A sum of squares for spinless fermions on a graph of six sites and seven bonds

The c are fermion operators, and n = c†c. There are N particles. Enclose the lowest eigenvalue E₀ of
  (a) H = 2n₁n₂ − 2n₁n₃ − 2n₂n₃ + 2n₃n₄ − 2n₃n₅ − 2n₃n₆ + 2n₅n₆ − (2c†₁c₂ + c†₁c₃ + c†₂c₃ + c†₃c₄ + c†₃c₅ + c†₃c₆ + 2c†₅c₆ + h.c.); N = 3
  (b) H = n₁n₂ + 2n₁n₃ + 2n₂n₃ + 2n₃n₄ + 2n₃n₅ + 2n₃n₆ + n₅n₆ − (c†₁c₂ + c†₁c₃ + c†₂c₃ + c†₃c₄ + c†₃c₅ + c†₃c₆ + c†₅c₆ + h.c.); N = 3

Bounds are rounded outwards (lower ones down, upper ones up). Unless stated otherwise, percentages come from the rounded numbers as printed.

(a) The aim is to write the energy as a constant plus squares A†A, whose means cannot be negative. H is unchanged by complex conjugation and the site permutations (1 5 2 6) and (1 2). Average the ground state over the group that these generate, and write ≃ between operators that then have equal means. Then H ≃ −8c†₁c₂ − 8c†₁c₃ − 2c†₃c₄ + 4n₁n₂ − 8n₁n₃ + 2n₃n₄. Take
  A₁ = 9c₁ − 8c₂ − 9n₃c₁ + 8n₃c₂
    A₁†A₁ = 81n₁ + 64n₂ − 81n₁n₃ − 64n₂n₃ − (72c†₁c₂ − 72n₃c†₁c₂ + h.c.) ≃ 145n₁ − 144c†₁c₂ − 145n₁n₃ + 144n₃c†₁c₂
  A₂ = 6c†₃ + 9c†₅ + 8c†₆ + 3n₃c†₅ + 4n₃c†₆
    A₂†A₂ = 181 + 107n₃ − 81n₅ − 64n₆ − 63n₃n₅ − 80n₃n₆ − (72c†₃c₅ + 72c†₃c₆ + 72c†₅c₆ + 72n₃c†₅c₆ + h.c.) ≃ 181 − 145n₁ + 107n₃ − 144c†₁c₂ − 288c†₁c₃ − 143n₁n₃ − 144n₃c†₁c₂
  A₃ = 3c†₃ + n₃c†₄
    A₃†A₃ = 9 − 8n₃ − n₃n₄ − (3c†₃c₄ + h.c.) ≃ 9 − 8n₃ − 6c†₃c₄ − n₃n₄
Let W = A₁†A₁ + A₂†A₂ + 12A₃†A₃, and compare it with the energy term by term:
operator | coefficient in W | in 36H
c†₁c₂ | −144 − 144 = −288 | −288
c†₁c₃ | −288 | −288
c†₃c₄ | 12·(−6) = −72 | −72
n₁n₂ | 0 | 144
n₁n₃ | −145 − 143 = −288 | −288
n₃n₄ | 12·(−1) = −12 | 72
n₁ | 145 − 145 = 0 | 0
n₃c†₁c₂ | 144 − 144 = 0 | 0
n₃ | 107 + 12·(−8) = 11 | 0
1 | 181 + 12·9 = 289 | 0
So 36H ≃ W − 289 − 11n₃ + 144n₁n₂ + 84n₃n₄. As ⟨W⟩ ≥ 0 and products of n's have means in [0, 1] and the other terms in [−½, ½], E₀ ≥ (−289 − 11)/36 = −25/3 ≥ −8.3334.

For an upper bound, take the product (unnormalized; a ket lists its sites' occupations, and its own creation operators stand in the order of those sites):
  |10⟩ + |01⟩ on sites 1 and 2, with ⟨c†₁c₂⟩ = ⟨n₁⟩ = ⟨n₂⟩ = 1/2, ⟨n₁n₂⟩ = 0
  4|10⟩ + |01⟩ on sites 3 and 4, with ⟨c†₃c₄⟩ = 4/17, ⟨n₃⟩ = 16/17, ⟨n₃n₄⟩ = 0
  |10⟩ + |01⟩ on sites 5 and 6, with ⟨c†₅c₆⟩ = ⟨n₅⟩ = ⟨n₆⟩ = 1/2, ⟨n₅n₆⟩ = 0
The blocks are created one after another. Between two of them, hopping has mean 0, and densities are independent. This gives −8·(1/2) − 2·(4/17) = −76/17 from the hopping and −4·(1/2)·(16/17) − 4·(16/17)·(1/2) = −64/17 from the interaction. So ⟨H⟩ = −140/17 ≤ −8.2352.

Hence −8.3334 ≤ E₀ ≤ −8.2352, a gap of 2.2% of the energy that the trial state gains by hopping (4.471). Numerically (uncertified) E₀ ≈ −8.2749, so the lower bound has 60% of the slack. Of the unrounded lower bound's slack in the ground state, in shares rounded to add up, the squares in turn hold 2%, 17%, 16%, and the leftover terms 65%.

(b) Average as before. Then H ≃ −4c†₁c₂ − 8c†₁c₃ − 2c†₃c₄ + 2n₁n₂ + 8n₁n₃ + 2n₃n₄. Take
  A₁ = n₃c₂ + 2n₃c₄
    A₁†A₁ = n₂n₃ + 4n₃n₄ + (2n₃c†₂c₄ + h.c.) ≃ n₁n₃ + 4n₃n₄ + 4n₃c†₁c₄
  A₂ = n₃c₁ − n₃c₂
    A₂†A₂ = n₁n₃ + n₂n₃ − (n₃c†₁c₂ + h.c.) ≃ 2n₁n₃ − 2n₃c†₁c₂
  A₃ = 6c†₁ + 7c†₂ + 4c†₃ + c†₄ + c†₆ − 6n₃c†₁ − 6n₃c†₂ − 4n₄c†₃
    A₃†A₃ = 103 − 36n₁ − 49n₂ − 100n₃ − 17n₄ − n₆ + 36n₁n₃ + 48n₂n₃ + 16n₃n₄ − (42c†₁c₂ + 6c†₁c₄ + 6c†₁c₆ + 4c†₂c₃ + 7c†₂c₄ + 7c†₂c₆ + 4c†₃c₆ + c†₄c₆ − 42n₃c†₁c₂ − 6n₃c†₁c₄ − 6n₃c†₁c₆ − 6n₃c†₂c₄ − 6n₃c†₂c₆ − 4n₄c†₂c₃ − 4n₄c†₃c₆ + h.c.) ≃ 103 − 86n₁ − 100n₃ − 17n₄ − 84c†₁c₂ − 16c†₁c₃ − 28c†₁c₄ − 26c†₁c₅ + 84n₁n₃ + 16n₃n₄ + 84n₃c†₁c₂ + 24n₃c†₁c₄ + 24n₃c†₁c₅ + 16n₄c†₁c₃
  A₄ = 9n₃ − c†₃c₁ − 2c†₃c₂ − 2c†₃c₄ − 2c†₃c₅ − 2c†₃c₆ + n₃n₄
    A₄†A₄ = n₁ + 4n₂ + 81n₃ + 4n₄ + 4n₅ + 4n₆ − n₁n₃ − 4n₂n₃ + 15n₃n₄ − 4n₃n₅ − 4n₃n₆ + (2c†₁c₂ − 9c†₁c₃ + 2c†₁c₄ + 2c†₁c₅ + 2c†₁c₆ − 18c†₂c₃ + 4c†₂c₄ + 4c†₂c₅ + 4c†₂c₆ − 18c†₃c₄ − 18c†₃c₅ − 18c†₃c₆ + 4c†₄c₅ + 4c†₄c₆ + 4c†₅c₆ − 2n₃c†₁c₂ − 2n₃c†₁c₄ − 2n₃c†₁c₅ − 2n₃c†₁c₆ − 4n₃c†₂c₄ − 4n₃c†₂c₅ − 4n₃c†₂c₆ − 4n₃c†₄c₅ − 4n₃c†₄c₆ − 4n₃c†₅c₆ − n₄c†₁c₃ − 2n₄c†₂c₃ − 2n₄c†₃c₅ − 2n₄c†₃c₆ + h.c.) ≃ 13n₁ + 81n₃ + 4n₄ + 12c†₁c₂ − 126c†₁c₃ + 28c†₁c₄ + 24c†₁c₅ − 36c†₃c₄ − 13n₁n₃ + 15n₃n₄ − 12n₃c†₁c₂ − 28n₃c†₁c₄ − 24n₃c†₁c₅ − 14n₄c†₁c₃
  (Σn − 3) ≃ −3 + 4n₁ + n₃ + n₄, whose mean is 0
Let W = 4A₁†A₁ + 144A₂†A₂ + 4A₃†A₃ + 4A₄†A₄ + 73(Σn − 3):
operator | in W | in 72H
c†₁c₂ | 4·(−84) + 4·12 = −288 | −288
c†₁c₃ | 4·(−16) + 4·(−126) = −568 | −576
c†₃c₄ | 4·(−36) = −144 | −144
n₁n₂ | 0 | 144
n₁n₃ | 4 + 144·2 + 4·84 + 4·(−13) = 576 | 576
n₃n₄ | 4·4 + 4·16 + 4·15 = 140 | 144
n₃c†₁c₄ | 4·4 + 4·24 + 4·(−28) = 0 | 0
n₃c†₁c₂ | 144·(−2) + 4·84 + 4·(−12) = 0 | 0
n₁ | 4·(−86) + 4·13 + 73·4 = 0 | 0
c†₁c₄ | 4·(−28) + 4·28 = 0 | 0
c†₁c₅ | 4·(−26) + 4·24 = −8 | 0
n₃ | 4·(−100) + 4·81 + 73 = −3 | 0
n₄c†₁c₃ | 4·16 + 4·(−14) = 8 | 0
n₄ | 4·(−17) + 4·4 + 73 = 21 | 0
n₃c†₁c₅ | 4·24 + 4·(−24) = 0 | 0
1 | 4·103 + 73·(−3) = 193 | 0
So 72H ≃ W − 193 + 3n₃ − 21n₄ − 8c†₁c₃ + 8c†₁c₅ + 144n₁n₂ + 4n₃n₄ − 8n₄c†₁c₃. Thus E₀ ≥ (−193 − 21 − 4 − 4 − 4)/72 = −113/36 ≥ −3.1389.

For an upper bound, take the state:
  2|101100⟩ − |101010⟩ − |101001⟩ − 6|100110⟩ − 6|100101⟩ + 2|011100⟩ − |011010⟩ − |011001⟩ − 6|010110⟩ − 6|010101⟩ − 2|001110⟩ − 2|001101⟩ on sites 1, 2, 3, 4, 5 and 6, with ⟨c†₁c₂⟩ = ⟨c†₅c₆⟩ = 39/82, ⟨c†₁c₃⟩ = ⟨c†₂c₃⟩ = ⟨c†₃c₄⟩ = ⟨c†₃c₅⟩ = ⟨c†₃c₆⟩ = 6/41, ⟨n₁n₂⟩ = ⟨n₅n₆⟩ = 0, ⟨n₁n₃⟩ = ⟨n₂n₃⟩ = ⟨n₃n₅⟩ = ⟨n₃n₆⟩ = 3/82, ⟨n₃n₄⟩ = 4/41
This gives −4·(39/82) − 10·(6/41) = −138/41 from the hopping and 8·(3/82) + 2·(4/41) = 20/41 from the interaction. So ⟨H⟩ = −118/41 ≤ −2.8780.

Hence −3.1389 ≤ E₀ ≤ −2.8780, a gap of 7.8% of the energy that the trial state gains by hopping (3.366). Numerically E₀ ≈ −2.8845, so the lower bound has 98% of the slack. The squares hold 7%, 0%, 28%, 5%, and the leftover terms 60%.